A quantum dot of 21 unit cubes in four layers

Layer 1:
· · · ·
· · · ·
A · · ·
B C · ·

Layer 2:
· · D ·
E F G H
I J K L
M N O ·

Layer 3:
· · · ·
· P Q ·
R · S ·
· · · ·

Layer 4:
· · · ·
· · · ·
· · T ·
· · U ·

Layers are stacked along z, with x to the right and y up the page. Bound the lowest eigenvalue λ of the continuum −∇² in the union of A to U, with ψ = 0 on its surface. How is the kinetic energy shared between the directions?

Bounds, including the ranges in percent, are rounded outwards (lower ones down, upper ones up). Gaps and those ranges come from the printed bounds.

Enlarging the dot lowers λ, so the enclosing 4×4×4 box gives λ ≥ π²(1/16 + 1/16 + 1/16) ≥ 1.850. The ball of the same volume 21, with a radius just under 1.7115, lies lower too (Faber–Krahn), so λ ≥ π²/1.7115² ≥ 3.369. Along a wall-to-wall chord of length ℓ, the kinetic energy is at least π²/ℓ² per unit probability. Summed over the axis-parallel chords through a point, 1/ℓ² is 1/16 + 1/16 + 1/9 = 17/72 in K; 1/16 + 1/9 + 1/9 = 41/144 in I; 1/16 + 1/16 + 1/4 = 3/8 in G; 1/16 + 1/9 + 1/4 = 61/144 in F; 1/9 + 1/9 + 1/4 = 17/36 in M and N; 1/4 + 1/4 + 1/4 = 3/4 in B and Q; and no less in A, C, D, E, H, J, L, O, P, R, S, T and U. So λ ≥ 17π²/72 ≥ 2.330.

A plane section, which costs at least its own lowest level (certified separately), can replace two of the chords. Each cube then pays for its section and for the chord normal to it.

normal | sections and their lower bounds | a cheapest cube | λ ≥
x | DGKOQSTU 4.28; ABEIMR 4.31; CFJNP 8.98; HL 12.33 | G: 4.28 + π²/16 | 4.89
y | EFGHPQ 4.48; BCMNO 4.69; AIJKLRST 7.70; D, U 19.73 | G: 4.48 + π²/16 | 5.09
z | DEFGHIJKLMNO 1.88; ABC, PQS 9.58; TU 12.33; R 19.73 | I: 1.88 + π²/9 | 2.97

The inscribed 3×3×1 box EFGIJKMNO gives λ ≤ 11π²/9 ≤ 12.07. A better trial state mixes the normalized ground states of four boxes, each extended by zero: u₁ on EFGIJKMNO (3×3×1, level 12.07), u₂ on EFGHIJKL (4×2×1, level 12.96), u₃ on FGPQ (2×1×2, level 14.81) and u₄ on GKQS (1×2×2, level 14.81). Where they overlap, (∫uᵢuⱼ, ∫∇uᵢ·∇uⱼ) is (0.722, 8.37) for u₁u₂; (0.174, 0.812) for u₁u₃ and u₁u₄; (0.305, 1.70) for u₂u₃; (0.347, 1.94) for u₂u₄; (0.360, 2.67) for u₃u₄. These are rounded to the safe side, and ψ = 8u₁ + 10u₂ + 8u₃ + 9u₄ has ∫ψ² ≥ 634.948 and ∫|∇ψ|² ≤ 6781.674, so λ ≤ 10.69.

Hersch's method gives each shared face its own number p, and adds p∫ψ² over that face to the energy on one side and −p∫ψ² on the other, which changes nothing in total. Each cube then separates into intervals with these Robin coefficients at their ends (∞ at walls), and λ is at least the lowest cube's level. The table gives each interval's two coefficients and its ground state, with rounded constants and coordinates measured within the cube, and adds up the exact levels, each rounded down.

cube | x ends: ground state | y | z | level ≥
A | (∞, ∞): sin(πx) | (−0.7, ∞): sin(0.921(1−y)) | (∞, −1.8): sinh(1.68z) | 9.86 + 0.84 − 2.82 = 7.88
B | (∞, 0.5): sin(1.84x) | (∞, 0.7): sin(1.92y) | (∞, −0.7): sin(0.921z) | 3.37 + 3.68 + 0.84 = 7.89
C | (−0.5, ∞): sin(1.17(1−x)) | (∞, ∞): sin(πy) | (∞, −1.9): sinh(1.80z) | 1.35 + 9.86 − 3.24 = 7.97
D | (∞, ∞): sin(πx) | (−3.4, ∞): sinh(3.39(1−y)) | (∞, ∞): sin(πz) | 9.86 − 11.51 + 9.86 = 8.21
E | (∞, −1.3): sinh(0.978x) | (−1.3, ∞): sinh(0.978(1−y)) | (∞, ∞): sin(πz) | −0.96 − 0.96 + 9.86 = 7.94
F | (1.3, −0.6): sinh(0.255x + 0.20) | (0.5, ∞): sin(1.84(1−y)) | (∞, 1.4): sin(2.15z) | −0.07 + 3.37 + 4.61 = 7.91
G | (0.6, 2.2): sin(1.41(1−x) + 0.57) | (0.2, 3.4): sin(1.34(1−y) + 0.38) | (∞, 1): sin(2.03z) | 1.97 + 1.80 + 4.11 = 7.88
H | (−2.2, ∞): sinh(2.14(1−x)) | (0.1, ∞): sin(1.63(1−y)) | (∞, ∞): sin(πz) | −4.58 + 2.66 + 9.86 = 7.94
I | (∞, 0.4): sin(1.79x) | (0.4, 1.3): cos(1.17y − 0.33) | (1.8, 3.4): sin(1.85(1−z) + 0.50) | 3.20 + 1.36 + 3.40 = 7.96
J | (−0.4, −0.8): cosh(1.18x − 0.35) | (0, −0.5): cosh(0.772y) | (∞, ∞): sin(πz) | −1.40 − 0.60 + 9.86 = 7.86
K | (0.8, 2.1): cos(1.46x − 0.50) | (1.9, −0.2): sin(0.908y + 0.45) | (∞, 1.7): sin(2.22z) | 2.13 + 0.82 + 4.94 = 7.89
L | (−2.1, ∞): sinh(2.03(1−x)) | (∞, −0.1): sin(1.50y) | (∞, ∞): sin(πz) | −4.12 + 2.26 + 9.86 = 8.00
M | (∞, 0.1): sin(1.63x) | (∞, −0.4): sin(1.26y) | (0.7, ∞): sin(1.92(1−z)) | 2.66 + 1.59 + 3.68 = 7.93
N | (−0.1, 0.5): cos(0.555x + 0.18) | (∞, 0): sin(πy/2) | (1.9, ∞): sin(2.27(1−z)) | 0.30 + 2.46 + 5.14 = 7.90
O | (−0.5, ∞): sin(1.17(1−x)) | (∞, −1.9): sinh(1.80y) | (∞, ∞): sin(πz) | 1.35 − 3.24 + 9.86 = 7.97
P | (∞, −1.2): sinh(0.790x) | (∞, ∞): sin(πy) | (−1.4, ∞): sinh(1.14(1−z)) | −0.63 + 9.86 − 1.31 = 7.92
Q | (1.2, ∞): sin(2.09(1−x)) | (0.7, ∞): sin(1.92(1−y)) | (−1, ∞): (1−z) | 4.37 + 3.68 = 8.05
R | (∞, ∞): sin(πx) | (∞, ∞): sin(πy) | (−3.4, ∞): sinh(3.39(1−z)) | 9.86 + 9.86 − 11.51 = 8.21
S | (∞, ∞): sin(πx) | (∞, −0.7): sin(0.921y) | (−1.7, 2.8): sinh(1.67(1−z) + 0.69) | 9.86 + 0.84 − 2.79 = 7.91
T | (∞, ∞): sin(πx) | (3.4, ∞): sin(2.51(1−y)) | (−2.8, ∞): sinh(2.78(1−z)) | 9.86 + 6.28 − 7.72 = 8.42
U | (∞, ∞): sin(πx) | (∞, −3.4): sinh(3.39y) | (∞, ∞): sin(πz) | 9.86 − 11.51 + 9.86 = 8.21

Hence λ ≥ 7.86, set by J, which beats the planes' 5.09. Subdividing tightens this. Each row below uses the optimal p on its grid for the lower bound, and Rayleigh–Ritz with piecewise triquadratic functions for the upper one. Graded parts grow as 1:3:5 from both ends.

parts per side | numbers p | functions | lower | upper | gap/upper | time
1 | 29 | 59 | 7.93 | 9.31 | 15% | 20 ms
2 equal | 368 | 855 | 8.21 | 9.08 | 9.6% | 70 ms
4 equal | 3488 | 8687 | 8.55 | 8.98 | 4.8% | 1.0 s
4 graded | 3488 | 8687 | 8.66 | 8.95 | 3.2% | 1.0 s
6 graded | 12384 | 31559 | 8.78 | 8.93 | 1.7% | 13 s

Let T be the ground state's kinetic energy along one axis. Multiplying that term by t is the same as dividing lengths along the axis by √t, and the new level is at most 8.93 + (t − 1)T.

axis | t | lower | upper | hence
x | 0.64 | 7.75 | 8.00 | T ≤ 3.28
x | 1.44 | 9.42 | 9.72 | T ≥ 1.11
y | 0.64 | 7.80 | 8.05 | T ≤ 3.14
y | 1.44 | 9.46 | 9.76 | T ≥ 1.20
z | 0.64 | 6.75 | 6.95 | T ≤ 6.06
z | 1.44 | 10.41 | 10.74 | T ≥ 3.36

With 8.78 ≤ λ ≤ 8.93, T is 12% to 38% of λ along x (the best trial state has 23.5%), 13% to 36% of λ along y (the best trial state has 23.4%) and 37% to 70% of λ along z (the best trial state has 53.1%).